Ground state of a quantum graph with two independent loops and eight Dirichlet ends

The wires are AB, AJ, BC, CD, DE, DG, EF, EH, FG, FI, HK, IJ, KL, AO, BO, CO, GO, HO, IO, JO, KO of length 1. On each, the Hamiltonian is −d²/dx². At an end marked O, ψ = 0. At the vertices A to L, ψ is continuous and its outgoing slopes add up to zero. Bound the lowest level λ₁.

Bounds are rounded outwards (lower ones down, upper ones up), and the tabulated energies are rounded up. Gaps come from the printed bounds.

The total length is 21, and cutting KL would isolate a part from O, so rearrangement onto an interval with one free end gives λ₁ ≥ π²/1764 ≥ 0.00559.

The torsion function w solves −w″ = 1. Its vertex values, named after the vertices, obey Σ(own − neighbour's)/ℓ = Σℓ/2, summed over a vertex's wires, of lengths ℓ:

6A − 2B − 2J = 3
−2A + 6B − 2C = 3
−2B + 6C − 2D = 3
−2C + 6D − 2E − 2G = 3
−2D + 6E − 2F − 2H = 3
−2E + 6F − 2G − 2I = 3
−2D − 2F + 6G = 3
−2E + 6H − 2K = 3
−2F + 6I − 2J = 3
−2A − 2I + 6J = 3
−2H + 6K − 2L = 3
−2K + 2L = 1

So (A, B, C, D, E, F, G, H, I, J, K, L) = (17, 18, 22, 33, 35, 33, 27, 24, 22, 18, 22, 27)/10.

wire | ℓ | w, with x from the first end | maximum | ∫w | ∫w²
AB | 1 | 17/10 + 3x/5 − x²/2 | 47/25 at x = 3/5 | 11/6 | 1009/300
AJ | 1 | 17/10 + 3x/5 − x²/2 | 47/25 at x = 3/5 | 11/6 | 1009/300
BC | 1 | 9/5 + 9x/10 − x²/2 | 2.205 at x = 9/10 | 25/12 | 871/200
CD | 1 | 11/5 + 8x/5 − x²/2 | 33/10 at D | 17/6 | 813/100
DE | 1 | 33/10 + 7x/10 − x²/2 | 3.545 at x = 7/10 | 3.4833 | 7283/600
DG | 1 | 33/10 − x/10 − x²/2 | 33/10 at D | 37/12 | 5723/600
EF | 1 | 7/2 + 3x/10 − x²/2 | 3.545 at x = 3/10 | 3.4833 | 7283/600
EH | 1 | 7/2 − 3x/5 − x²/2 | 7/2 at E | 91/30 | 2791/300
FG | 1 | 33/10 − x/10 − x²/2 | 33/10 at F | 37/12 | 5723/600
FI | 1 | 33/10 − 3x/5 − x²/2 | 33/10 at F | 17/6 | 813/100
HK | 1 | 12/5 + 3x/10 − x²/2 | 2.445 at x = 3/10 | 2.3833 | 1137/200
IJ | 1 | 11/5 + x/10 − x²/2 | 2.205 at x = 1/10 | 25/12 | 871/200
KL | 1 | 11/5 + x − x²/2 | 27/10 at L | 38/15 | 161/25
AO | 1 | 17/10 − 6x/5 − x²/2 | 17/10 at A | 14/15 | 167/150
BO | 1 | 9/5 − 13x/10 − x²/2 | 9/5 at B | 0.9833 | 743/600
CO | 1 | 11/5 − 17x/10 − x²/2 | 11/5 at C | 1.1833 | 361/200
GO | 1 | 27/10 − 11x/5 − x²/2 | 27/10 at G | 43/30 | 799/300
HO | 1 | 12/5 − 19x/10 − x²/2 | 12/5 at H | 1.2833 | 1277/600
IO | 1 | 11/5 − 17x/10 − x²/2 | 11/5 at I | 1.1833 | 361/200
JO | 1 | 9/5 − 13x/10 − x²/2 | 9/5 at J | 0.9833 | 743/600
KO | 1 | 11/5 − 17x/10 − x²/2 | 11/5 at K | 1.1833 | 361/200

For a positive function, the least value of −w″/w is a lower bound (Barta), so λ₁ ≥ 1/max w ≥ 0.2820. As a trial state, w gives λ₁ ≤ ∫w/∫w² ≈ 43.750/110.28, at most 0.3968.

Grounding one more vertex (ψ = 0 there) gives a lowest level of at most λ₂. The new torsion function peaks at 3.396 for A, 3.337 for B, 3.011 for C, 2.349 for D, 2 for E, 2.349 for F, 2.474 for G, 2.680 for H, 3.011 for I, 3.337 for J, 3.186 for K and 3.370 for L. With E grounded it has A = 3/2, B = 3/2, C = 3/2, D = 3/2, F = 3/2, G = 3/2, H = 1, I = 3/2, J = 3/2, K = 3/2, L = 2 and peaks at L, so Barta gives λ₂ ≥ 0.500.

With more digits, the energy of w is 43.7500/110.275 ≈ 0.39674, and its variance is 21/110.275 − 0.39674² ≈ 0.03303. Temple's bound is 0.39674 − 0.03303/(0.5 − 0.39674), so λ₁ ≥ 0.0768, no better than Barta's 0.2820. Each further step solves −v″ = w and replaces w by v. The table gives its energy and variance, and Temple's bound both with λ₂ ≥ 0.5 and with λ₂ ≥ 0.707, which an exact count of levels proves.

step | upper | variance | lower, with 0.5 | with 0.707 | smaller gap/upper | time so far
1 | 0.39674 | 0.03303 | 0.0768 | 0.2902 | 27% | <1 ms
2 | 0.38112 | 0.001475 | 0.3687 | 0.3765 | 1.2% | 3 ms
3 | 0.3791422 | 0.000204 | 0.37745 | 0.37851 | 0.17% | 5 ms
4 | 0.378862 | 2.91×10⁻⁵ | 0.378621 | 0.378773 | 0.023% | 7 ms